Building the Kantorovich potential of three electrons on 11 sites of a square lattice

A finite lattice model has three electrons, at most one per site. The sites are A (1,0), B (1,1), C (2,1), D (3,1), E (0,2), F (1,2), G (2,2), H (3,2), J (0,3), K (1,3), L (2,3):

    A
    B C D
  E F G H
  J K L

The softened Coulomb pair energy 500/√(r² + 4) is rounded to w = 224, 204, 177, 167, 144, 139, 134, 121 at squared distances r² = 1, 2, 4, 5, 8, 9, 10, 13. The mean occupations are ρ = A 0.1, B 0.1, C 0.2, D 0.1, E 0.1, F 0.3, G 0.4, H 0.3, J 0.2, K 0.3, L 0.9. A plan is a mixture of configurations (lists of occupied sites) with these means, and V is the least mean repulsion of any plan. No quantum state with these occupations has less.

The pair energies are
    B   C   D   E   F   G   H   J   K   L
A 224 204 167 167 177 167 144 134 139 134
B     224 177 204 224 204 167 167 177 167
C         224 167 204 224 204 144 167 177
D             134 167 204 224 121 144 167
E                 224 177 139 224 204 167
F                     224 177 204 224 204
G                         224 167 204 224
H                             134 167 204
J                                 224 177
K                                     224

Given any potential u on the sites, call a configuration's repulsion minus its sum of u its net energy. If c is the lowest of the 165 net energies, averaging gives V ≥ c + Σ u_i ρ_i. Start from the Hartree potential Σ_{j≠i} w_ij ρ_j, rounded: u = A 449, B 541, C 532, D 509, E 520, F 554, G 551, H 511, J 488, K 545, L 414. The lowest is BDK, with c = 498 − 541 − 509 − 545 = −1097, so V ≥ −1097 + 1481.9 = 384.9.

If every lowest configuration has at most k electrons in a set S, but ρ(S) > k, raising u on S by δ gains δ(ρ(S) − k), until a fuller configuration ties. Each step scans many sets for an S with a large gain. It lists the configurations that are lowest, then one that ties with them soonest and its present net energy.
1. S = L has ρ = 0.9 but gets none from BDK. DEL has 1 there, at 468 − 509 − 520 − 414 = −975, so δ = 122. Now u = (449, 541, 532, 509, 520, 554, 551, 511, 488, 545, 536), c = −1097, V ≥ 494.7.
2. S = AFGHL has ρ = 2 but gets at most 1 from BDK, DEL. DFL has 2 there, at 538 − 509 − 554 − 536 = −1061, so δ = 36. Now u = (485, 541, 532, 509, 520, 590, 587, 547, 488, 545, 572), c = −1133, V ≥ 530.7.
3. S = CGJKL has ρ = 2 but gets 1 from DEL, DFL. AGL has 2 there, at 525 − 485 − 587 − 572 = −1119, so δ = 14. Now u = (485, 541, 546, 509, 520, 590, 601, 547, 502, 559, 586), c = −1147, V ≥ 544.7.
4. S = BCFGHJKL has ρ = 2.7 but gets at most 2 from AGL, DEL, DFL. FHL has 3 there, at 585 − 590 − 547 − 586 = −1138, so δ = 9. Now u = (485, 550, 555, 509, 520, 599, 610, 556, 511, 568, 595), c = −1165, V ≥ 551.
5. S = CDGHKL has ρ = 2.2 but gets 2 from AGL, DFL, FHL. CKL has 3 there, at 568 − 555 − 568 − 595 = −1150, so δ = 15. Now u = (485, 550, 570, 524, 520, 599, 625, 571, 511, 583, 610), c = −1195, V ≥ 554.
6. S = EFGJK has ρ = 1.3 but gets 1 from AGL, CKL, DFL, FHL. EGL has 2 there, at 568 − 520 − 625 − 610 = −1187, so δ = 8. Now u = (485, 550, 570, 524, 528, 607, 633, 571, 519, 591, 610), c = −1203, V ≥ 556.4.
7. S = BFGJKL has ρ = 2.2 but gets 2 from AGL, CKL, DFL, EGL, FHL. BGL has 3 there, at 595 − 550 − 633 − 610 = −1198, so δ = 5. Now u = (485, 555, 570, 524, 528, 612, 638, 571, 524, 596, 615), c = −1213, V ≥ 557.4.
8. S = DGHJKL has ρ = 2.2 but gets 2 from AGL, BGL, CKL, DFL, EGL, FGL, FHL. GHK has 3 there, at 595 − 638 − 571 − 596 = −1210, so δ = 3. Now u = (485, 555, 570, 527, 528, 612, 641, 574, 527, 599, 618), c = −1219, V ≥ 558.
9. S = J has ρ = 0.2 but gets none from AGL, BGL, CKL, DFL, EGL, FGL, FHL, GHK. GJL has 1 there, at 568 − 641 − 527 − 618 = −1218, so δ = 1. Now u = (485, 555, 570, 527, 528, 612, 641, 574, 528, 599, 618), c = −1219, V ≥ 558.2.
10. S = ABEFJK has ρ = 1.1 but gets 1 from AGL, BGL, CKL, DFL, EGL, FGL, FHL, GHK, GJL. BHK has 2 there, at 511 − 555 − 574 − 599 = −1217, so δ = 2. Now u = (487, 557, 570, 527, 530, 614, 641, 574, 530, 601, 618), c = −1221, V ≥ 558.4.

The lowest configurations can now be mixed into ρ, and such a plan attains the bound:
probability | configuration | repulsion | sum of u
0.2 | CKL | 167 + 177 + 224 = 568 | 1789
0.2 | FHL | 177 + 204 + 204 = 585 | 1806
0.2 | GJL | 167 + 224 + 177 = 568 | 1789
0.1 | AGL | 167 + 134 + 224 = 525 | 1746
0.1 | BHK | 167 + 177 + 167 = 511 | 1732
0.1 | DFL | 167 + 167 + 204 = 538 | 1759
0.1 | EGL | 177 + 167 + 224 = 568 | 1789
Hence V = 0.2·568 + 0.2·585 + 0.2·568 + 0.1·525 + 0.1·511 + 0.1·538 + 0.1·568 = 558.4, which is 182.38 below the mean field, Σ_{i<j} w_ij ρ_i ρ_j = 740.78. Relative to that 182.38, the gap was 95% initially, 15% after step 2, 2.4% after step 5, 0.22% after step 8 and 0.11% after step 9.